An exciton on an ionized acceptor in a trap: a lower bound from the local energy, built term by term

Particles 1 and 2 move with masses 1 and 4 and charges −1 and 1, around a fixed particle 3 of charge −1. The distances of 1 and 2 from 3 are a and b, and from each other u. Throughout, ∇² stands for Σ∇ᵢ²/mᵢ and ∇f·∇g for Σ∇ᵢf·∇ᵢg/mᵢ, summed over the moving particles. Harmonic traps of frequencies 1.5 and 0.5 pull 1 and 2 towards 3. E is the ground-state energy. In units with ħ = 1, in which the Coulomb energy of unit charges at unit distance is 1,
  H = −∇²/2 + V, with V = 1/a − 1/b − 1/u + 9a²/8 + b²/2.
A large variational calculation gives E ≈ 0.38311 (computed). The task is to prove a lower bound without a basis set.

The configurations are |a − b| ≤ u ≤ a + b. The cosines of the triangle's angles at 1, 2 and 3 are c₁ = (a² + u² − b²)/(2au), c₂ = (b² + u² − a²)/(2bu) and c = (a² + b² − u²)/(2ab). The lowest state is unique and has no nodes, so it is a function of a, b and u. With Δ = ∇²,
  |∇a|² = 1, |∇b|² = 1/4, |∇u|² = 5/4, ∇a·∇b = 0, ∇a·∇u = c₁, ∇b·∇u = c₂/4, Δa = 2/a, Δb = 1/(2b), Δu = 5/(2u).

The local energy of φ = exp(−S) is
  W = Hφ/φ = V + ΔS/2 − |∇S|²/2.
For any state ψ of this form, integration by parts gives ⟨ψ|H − W|ψ⟩ = ∫|∇ψ − ψ∇φ/φ|²/2 ≥ 0, so E ≥ inf W (Barta's inequality). Here S must be finite inside the region. It may have cusps, but no kink across a surface, which would add a delta function to W. W is concave in the coefficients of S, so optimizing them is a convex problem with one constraint for each configuration, and only a few constraints are active. Adding a multiple of f to S changes W at the rate Δf/2 − ∇S·∇f. It can raise the best bound by at most its coefficient times the sum of these rates, weighted by the active constraints' Lagrange multipliers. Limits are for ε → 0⁺. Where W diverges, the constraint is that its leading coefficient is not negative, and the rates are those of that coefficient. The rates use the printed coefficients. Multipliers and optimized values are only computed. The multipliers add up to 1, apart from those where W diverges, and negligible ones are left out. “Proved” means that W ≥ the bound, with its denominators cleared, was verified rigorously for all configurations by Bernstein subdivision. Proved bounds are rounded down, and the gaps and their percentages come from the bounds and E as printed.

Start with S = αa + βb + γu + δa² + ηb², for which
  W = (α + 1)/a + (β − 4)/(4b) + (5γ − 4)/(4u) − 5γ²/8 + 3δ + 3η/4 + 9a²/8 + b²/2 − (α + 2δa)²/2 − (β + 2ηb)²/8 − γc₁(α + 2δa) − γc₂(β + 2ηb)/4.
With η = 0.1, δ = 0.7, γ = 0.8, β = 4 and α = −0.7, E ≥ −0.45 is proved, which leaves a gap of 0.83 to the computed E.
At the optimum, the active constraints are:
  (1) a = 1.12, b = 0.29, u = 1.41 (in line on opposite sides of 3): multiplier 0.85
  (2) a = 0.32, b = 0.41, u = 0.09 (in line on the same side of 3): multiplier 0.15
  (3) a = 1 + ε, b = ε, u = 1 (particle 2 at 3, in line on the same side of 3): εW → β/4 − 1, multiplier 1.6

Each new term comes from a scan of simple ones, with constants sized from the variational wave function. Every candidate in turn is added, with all the coefficients roughly optimized, and one is picked by how much of the gap it closes, with a penalty for a long Δf. The other candidates shown are sampled afterwards, favouring those that gain, but leaving out any that beat it or nearly tie. Pairs of the candidates shown are tried too, though some may be skipped. A pair is kept only if it looks clearly better than those tried that include the term picked and have no tiny coefficient. The search also tries dropping a term that it added earlier, or changing any constant in it. These tries are reported only when they are adopted.

Round 1. About 180 candidates are tried for a term ζf, including these:
  f = (a − b)², Δf = 15/2 − a/b − 4b/a.
  f = ln(0.5 + (b − u)²), Δf = (b − u)/(b(0.5 + (b − u)²)) − 5(b − u)/(u(0.5 + (b − u)²)) + (3 − c₂)/(0.5 + (b − u)²) + 2(b − u)²(c₂ − 3)/(0.5 + (b − u)²)².
  f = u²/(0.5 + a + b), Δf = 15/(2(0.5 + a + b)) − 2u²/(a(0.5 + a + b)²) − u²/(2b(0.5 + a + b)²) − u(4c₁ + c₂)/(0.5 + a + b)² + 5u²/(2(0.5 + a + b)³).
  f = abu/(1 + a + b + u)².
  f = ln(0.2 + (a − b)²), Δf = 4(a − b)/(a(0.2 + (a − b)²)) − (a − b)/(b(0.2 + (a − b)²)) + 5/(2(0.2 + (a − b)²)) − 5(a − b)²/(0.2 + (a − b)²)².
With all the coefficients optimized again:
  f | rates at (1), (2), (3) | weighted sum | best ζ | bound
  (a − b)² | 0.55, 0.39, −0.5 | −0.27 | no gain (meaning under about 1% of what is left to gain)
  ln(0.5 + (b − u)²) | −2.3, −12, −0.33 | −4.3 | −0.20 | −0.12
  u²/(0.5 + a + b) | −2.3, 2.8, −0.11 | −1.7 | −0.45 | 0.14
  abu/(1 + a + b + u)² | −0.068, 0.32, 0.028 | 0.035 | no gain
  ln(0.2 + (a − b)²) | −1.6, 1.4, −0.42 | −1.8 | −0.022 | −0.39
Keep u²/(0.5 + a + b), so that S = αa + βb + γu + δa² + ηb² + ζu²/(0.5 + a + b).
With ζ = −0.45, η = −0.02, δ = 0.75, γ = 0.86, β = 4 and α = −0.47, E ≥ 0.14 is proved, which leaves a gap of 0.24.
At the optimum, the active constraints are:
  (1) a = 0.978, b = 0.319, u = 1.047 (93° apart as seen from 3): multiplier 0.88
  (2) a = 0.37, b = 0.55, u = 0.18 (in line on the same side of 3): multiplier 0.12
  (3) a = ε + ε², b = ε², u = ε (both at 3, in line on the same side of 3): ε²W → β/4 − 1, multiplier 1.3
  (4) a = 1/ε + ε, b = ε, u = 1/ε (particle 2 at 3, particle 1 far away, in line on the same side of 3): ε²W → 9/8 − 2δ², multiplier 0.17

Round 2. About 180 candidates are tried for a term κf, including these:
  f = ln(2 + (a − b)²), Δf = 4(a − b)/(a(2 + (a − b)²)) − (a − b)/(b(2 + (a − b)²)) + 5/(2(2 + (a − b)²)) − 5(a − b)²/(2 + (a − b)²)².
  f = ln(0.1 + b), Δf = 1/(2b(0.1 + b)) − 1/(4(0.1 + b)²).
  f = (b − u)²/(1 + b + u)³, Δf = (b − u)/(b(1 + b + u)³) − 5(b − u)/(u(1 + b + u)³) + (3 − c₂)/(1 + b + u)³ − 3(b − u)²/(2b(1 + b + u)⁴) − 15(b − u)²/(2u(1 + b + u)⁴) + 12(b − u)/(1 + b + u)⁴ + 6(3 + c₂)(b − u)²/(1 + b + u)⁵.
  f = ln(0.2 + (a − b)²).
  f = a(b − u)/(5 + b + u).
With all the coefficients optimized again:
  f | rates at (1), (2), (3), (4) | weighted sum | best κ | bound
  ln(2 + (a − b)²) | 0.24, −0.13, 0, 0 | 0.20 | 0.033 | 0.147
  ln(0.1 + b) | −1.4, −1.4, 2.5, 0 | 1.9 | 0.030 | 0.194
  (b − u)²/(1 + b + u)³ | 0.036, −0.49, 0, 0 | −0.027 | −0.29 | 0.151
  ln(0.2 + (a − b)²) | −1.1, −2.4, 0, 0 | −1.3 | −0.016 | 0.154
  a(b − u)/(5 + b + u) | −0.016, 0.020, 0, 0 | −0.012 | no gain
Keep ln(0.1 + b), so that S = αa + βb + γu + δa² + ηb² + ζu²/(0.5 + a + b) + κ ln(0.1 + b).
With κ = 0.03, ζ = −0.47, η = 0.3, δ = 0.75, γ = 0.87, β = 3.7 and α = −0.45, E ≥ 0.184 is proved, which leaves a gap of 0.20.
At the optimum, the active constraints are:
  (1) a = 1.145, b = 0.405, u = 1.188 (86° apart as seen from 3): multiplier 0.54
  (2) a = 0.712, b = 0.126, u = 0.756 (106° apart as seen from 3): multiplier 0.33
  (3) a = 0.42, b = 0.64, u = 0.22 (in line on the same side of 3): multiplier 0.13
  (4) a = ε + ε², b = ε², u = ε (both at 3, in line on the same side of 3): ε²W → β/4 + 5κ/2 − 1, multiplier 0.14
  (5) a = 1/ε + ε, b = ε, u = 1/ε (particle 2 at 3, particle 1 far away, in line on the same side of 3): ε²W → 9/8 − 2δ², multiplier 0.13

Round 3. About 170 candidates are tried for a term νf, including these:
  f = ln(0.1 − a + b + u), Δf = −2/(a(0.1 − a + b + u)) + 1/(2b(0.1 − a + b + u)) + 5/(2u(0.1 − a + b + u)) − (5 − 4c₁ + c₂)/(2(0.1 − a + b + u)²).
  f = b²/(a + u), Δf = 3/(2(a + u)) − 2b²/(a(a + u)²) − 5b²/(2u(a + u)²) − bc₂/(a + u)² + b²(9 + 8c₁)/(2(a + u)³).
  f = ln(1 − a + b + u), Δf = −2/(a(1 − a + b + u)) + 1/(2b(1 − a + b + u)) + 5/(2u(1 − a + b + u)) − (5 − 4c₁ + c₂)/(2(1 − a + b + u)²).
  f = (b − u)²/(1 + b + u)³.
With all the coefficients optimized again:
  f | rates at (1), (2), (3), (4), (5) | weighted sum | best ν | bound
  ln(0.1 − a + b + u) | −2.3, −2.6, −8.3, 2.5, 0 | −2.8 | −0.0083 | 0.213
  b²/(a + u) | 0.051, 0.34, −8.5, 0, 0 | −0.97 | −0.092 | 0.223
  ln(1 − a + b + u) | −0.57, 0.31, −1.1, 0.25, 0 | −0.31 | −0.22 | 0.233
  (b − u)²/(1 + b + u)³ | 0.036, −0.20, −0.29, 0, 0 | −0.084 | −0.42 | 0.217
Keep ln(1 − a + b + u), so that S = αa + βb + γu + δa² + ηb² + ζu²/(0.5 + a + b) + κ ln(0.1 + b) + ν ln(1 − a + b + u).
With ν = −0.2, κ = 0.03, ζ = −0.46, η = 0.23, δ = 0.75, γ = 1, β = 3.9 and α = −0.62, E ≥ 0.227 is proved, which leaves a gap of 0.16.
At the optimum, the active constraints are:
  (1) a = 0.95, b = 0.45, u = 1.08 (94° apart as seen from 3): multiplier 0.7
  (2) a = 0.604, b = 0.113, u = 0.617 (91° apart as seen from 3): multiplier 0.3
  (3) a = 1/ε + ε, b = ε, u = 1/ε (particle 2 at 3, particle 1 far away, in line on the same side of 3): ε²W → 9/8 − 2δ², multiplier 0.28
  (4) a = 1, b = 1 + ε, u = ε (particles 1 and 2 together): εW → 5γ/4 + 5ν/4 − 1, multiplier 0.22
  (5) a = ε + ε², b = ε², u = ε (both at 3, in line on the same side of 3): ε²W → β/4 + 5κ/2 + ν/4 − 1, multiplier 0.052

Round 4. About 170 candidates are tried for a term τf, including these:
  f = 1/(3 + a + b), Δf = −2/(a(3 + a + b)²) − 1/(2b(3 + a + b)²) + 5/(2(3 + a + b)³).
  f = ln(3 + a²), Δf = 6/(3 + a²) − 4a²/(3 + a²)².
  f = b(u − a)/(0.5 + a + u).
  f = bu/(5 + a + b + u), Δf = 5b/(2u(5 + a + b + u)) + u/(2b(5 + a + b + u)) + c₂/(2(5 + a + b + u)) − 2bu/(a(5 + a + b + u)²) − b(10 + 4c₁ + c₂)/(2(5 + a + b + u)²) − u(2 + c₂)/(2(5 + a + b + u)²) + bu(5 + 4c₁ + c₂)/(5 + a + b + u)³.
  f = (a − b)/(0.5 + a + b), Δf = −(a − 4b + 6a² − 24b² + 8a³ − 32b³)/(ab(1 + 2a + 2b)³).
With all the coefficients optimized again:
  f | rates at (1), (2), (3), (4), (5) | weighted sum | best τ | bound
  1/(3 + a + b) | 0.0601, −0.114, 0, 0, −0.0278 | 0.0064 | 1.0 | 0.236
  ln(3 + a²) | −0.031, 0.49, 0, 0, 0 | 0.13 | 0.20 | 0.251
  b(u − a)/(0.5 + a + u) | −0.050, 0.035, 0, 1.4, 0 | 0.28 | no gain
  bu/(5 + a + b + u) | −0.113, 0.123, 0, 0.179, 0 | −0.0028 | no gain
  (a − b)/(0.5 + a + b) | 0.10, −1.2, 0, 0, −0.5 | −0.32 | −0.14 | 0.266
Keep (a − b)/(0.5 + a + b), so that S = αa + βb + γu + δa² + ηb² + ζu²/(0.5 + a + b) + κ ln(0.1 + b) + ν ln(1 − a + b + u) + τ(a − b)/(0.5 + a + b).
With τ = −0.14, ν = −0.26, κ = 0.009, ζ = −0.48, η = 0.16, δ = 0.75, γ = 1.06, β = 3.9 and α = −0.617, E ≥ 0.262 is proved, which leaves a gap of 0.12.
At the optimum, the active constraints are:
  (1) a = 1.142, b = 0.378, u = 1.256 (99° apart as seen from 3): multiplier 0.6
  (2) a = 0.738, b = 0.117, u = 0.711 (72° apart as seen from 3): multiplier 0.16
  (3) a = 0.33, b = 0.65, u = 0.32 (in line on the same side of 3): multiplier 0.14
  (4) a = 1.02, b = 0.1, u = 0.92 (in line on the same side of 3): multiplier 0.1
  (5) a = 1, b = 1 + ε, u = ε (particles 1 and 2 together): εW → 5γ/4 + 5ν/4 − 1, multiplier 0.2
  (6) a = 1/ε + ε, b = ε, u = 1/ε (particle 2 at 3, particle 1 far away, in line on the same side of 3): ε²W → 9/8 − 2δ², multiplier 0.05
  (7) a = ε + ε², b = ε², u = ε (both at 3, in line on the same side of 3): ε²W → β/4 + 5κ/2 + ν/4 − τ/2 − 1, multiplier 0.048

Round 5. About 170 candidates are tried for a term ξf, including these:
  f = b²/(a + u).
  f = a²/(0.5 + b + u)², Δf = 6/(0.5 + b + u)² − a²/(b(0.5 + b + u)³) − 5a²/(u(0.5 + b + u)³) − 8ac₁/(0.5 + b + u)³ + 3a²(3 + c₂)/(0.5 + b + u)⁴.
  f = ln(0.5 + a − b + u), Δf = 2/(a(0.5 + a − b + u)) − 1/(2b(0.5 + a − b + u)) + 5/(2u(0.5 + a − b + u)) − (5 + 4c₁ − c₂)/(2(0.5 + a − b + u)²).
  f = (u − a)²/(2 + a + u)³, Δf = −4(u − a)/(a(2 + a + u)³) + 5(u − a)/(u(2 + a + u)³) + (9 − 8c₁)/(2(2 + a + u)³) − 6(u − a)²/(a(2 + a + u)⁴) − 15(u − a)²/(2u(2 + a + u)⁴) − 3(u − a)/(2 + a + u)⁴ + 3(9 + 8c₁)(u − a)²/(2 + a + u)⁵.
  f = ln(5 + a − b + u), Δf = 2/(a(5 + a − b + u)) − 1/(2b(5 + a − b + u)) + 5/(2u(5 + a − b + u)) − (5 + 4c₁ − c₂)/(2(5 + a − b + u)²).
  f = (a − b)²/(0.3 + u), Δf = 4(a − b)/(a(0.3 + u)) − (a − b)/(b(0.3 + u)) + 5/(2(0.3 + u)) − 5(a − b)²/(2u(0.3 + u)²) + (a − b)(c₂ − 4c₁)/(0.3 + u)² + 5(a − b)²/(2(0.3 + u)³).
With all the coefficients optimized again:
  f | best ξ | bound
  b²/(a + u) | −0.052 | 0.303
  a²/(0.5 + b + u)² | no gain
  ln(0.5 + a − b + u) | 0.047 | 0.307
  (u − a)²/(2 + a + u)³ | no gain
  ln(5 + a − b + u) | 1.3 | 0.282
  (a − b)²/(0.3 + u) | −0.037 | 0.289
Keep ln(0.5 + a − b + u), so that S = αa + βb + γu + δa² + ηb² + ζu²/(0.5 + a + b) + κ ln(0.1 + b) + ν ln(1 − a + b + u) + τ(a − b)/(0.5 + a + b) + ξ ln(0.5 + a − b + u).
With ξ = 0.05, τ = −0.33, ν = −0.2, κ = 0.015, ζ = −0.41, η = 0.35, δ = 0.749, γ = 0.92, β = 3.64 and α = −0.532, E ≥ 0.305 is proved, which leaves a gap of 0.078.
The search went further, but those steps are left out, as each gained little or was not proved.

In all, S = −0.532a + 3.64b + 0.92u + 0.749a² + 0.35b² − 0.41u²/(0.5 + a + b) + 0.015 ln(0.1 + b) − 0.2 ln(1 − a + b + u) − 0.33(a − b)/(0.5 + a + b) + 0.05 ln(0.5 + a − b + u)
gives E ≥ 0.305. The gap is 9.4% of the first one. Optimized, all the terms give 0.307, and leaving out one that was added earlier would give:
  without u²/(0.5 + a + b): −0.07
  without ln(0.1 + b): 0.300
  without ln(1 − a + b + u): 0.272
  without (a − b)/(0.5 + a + b): 0.234